An electron in a nanocrystal of cubic symmetry with 18 facets

In nm, the crystal is cut out by x ≤ 4 and x + y ≤ 6, with their images under every permutation and sign change of x, y and z. Bound the lowest eigenvalue λ of the continuum −∇² with hard walls, and the confinement energy 38.1λ/m meV for an effective mass of m = 0.067 electron masses.

Bounds are rounded outwards (lower ones down, upper ones up). Gaps, percentages and energies in meV come from the printed bounds.

facet | copies | corners | area | distance from (0, 0, 0) | copies×area/distance
x = 4 | 6 | (4, −2, −2), (4, 2, −2), (4, 2, 2), (4, −2, 2) | 16 | 4 | 24
x + y = 6 | 12 | (4, 2, −2), (3, 3, −3), (2, 4, −2), (2, 4, 2), (3, 3, 3), (4, 2, 2) | 10√2 | 3√2 | 40

The volume is 128 + 240 = 368, and a ball of that volume has a lower level (Faber–Krahn), so λ ≥ 0.4994. A trial state that is constant on scaled copies of the surface gives λ ≤ π²Σ(area/distance)/(3×volume) ≈ π²×64.000/(3×368.00), at most 0.5722.

The section at height z or −z has the area S = 56 for 0 ≤ z ≤ 2, 72 − 4z² for 2 ≤ z ≤ 3 and 144 − 48z + 4z² for 3 ≤ z ≤ 4. By Faber–Krahn in the plane it costs at least V = (2.4048255…)²π/S, so the lowest level of −f″ + Vf is a lower bound. With each slab's least V, integrate −f″ + Vf = 0.488f downwards from f(4) = 0:

down to z | largest S | V ≥ | −f′/f
3.75 | 20.25 | 0.897 | 4.03
3.5 | 25.00 | 0.726 | 2.04
3.25 | 30.25 | 0.600 | 1.37
3 | 36.00 | 0.504 | 1.02
2.75 | 41.75 | 0.435 | 0.805
2.5 | 47.00 | 0.386 | 0.649
2.25 | 51.75 | 0.351 | 0.528
2 | 56.00 | 0.324 | 0.430
1.75 | 56.00 | 0.324 | 0.351
1.5 | 56.00 | 0.324 | 0.285
1.25 | 56.00 | 0.324 | 0.227
1 | 56.00 | 0.324 | 0.176
0.75 | 56.00 | 0.324 | 0.129
0.5 | 56.00 | 0.324 | 0.086
0.25 | 56.00 | 0.324 | 0.043
0 | 56.00 | 0.324 | 0.0023

With no node and f still growing at the middle, λ ≥ 0.488. Among states even under x → −x, y → −y and z → −z, Liu's Crouzeix–Raviart bound (9828 faces) puts the first two levels above 0.492 and 1.54. Given the second, Lehmann–Goerisch turns each Ritz upper bound into a lower one, here with polynomials on 108 tetrahedra:

degree | functions | lower | upper | gap/upper | time
2 | 148 | 0.5138 | 0.5212 | 1.4% | 30 ms
3 | 492 | 0.51612 | 0.51661 | 0.095% | 70 ms
4 | 1160 | 0.51627 | 0.51639 | 0.023% | 0.2 s
6 | 3900 | 0.516313 | 0.516329 | 0.0031% | 1.4 s

With 0.516313 ≤ λ ≤ 0.516329, the energy is 293.604 to 293.614 meV, of which Faber–Krahn proves 97% and the slices 95%. The lowest level that is odd under x → −x lies in [1.05148, 1.05181], by the same method, so it is 304.31 to 304.52 meV higher.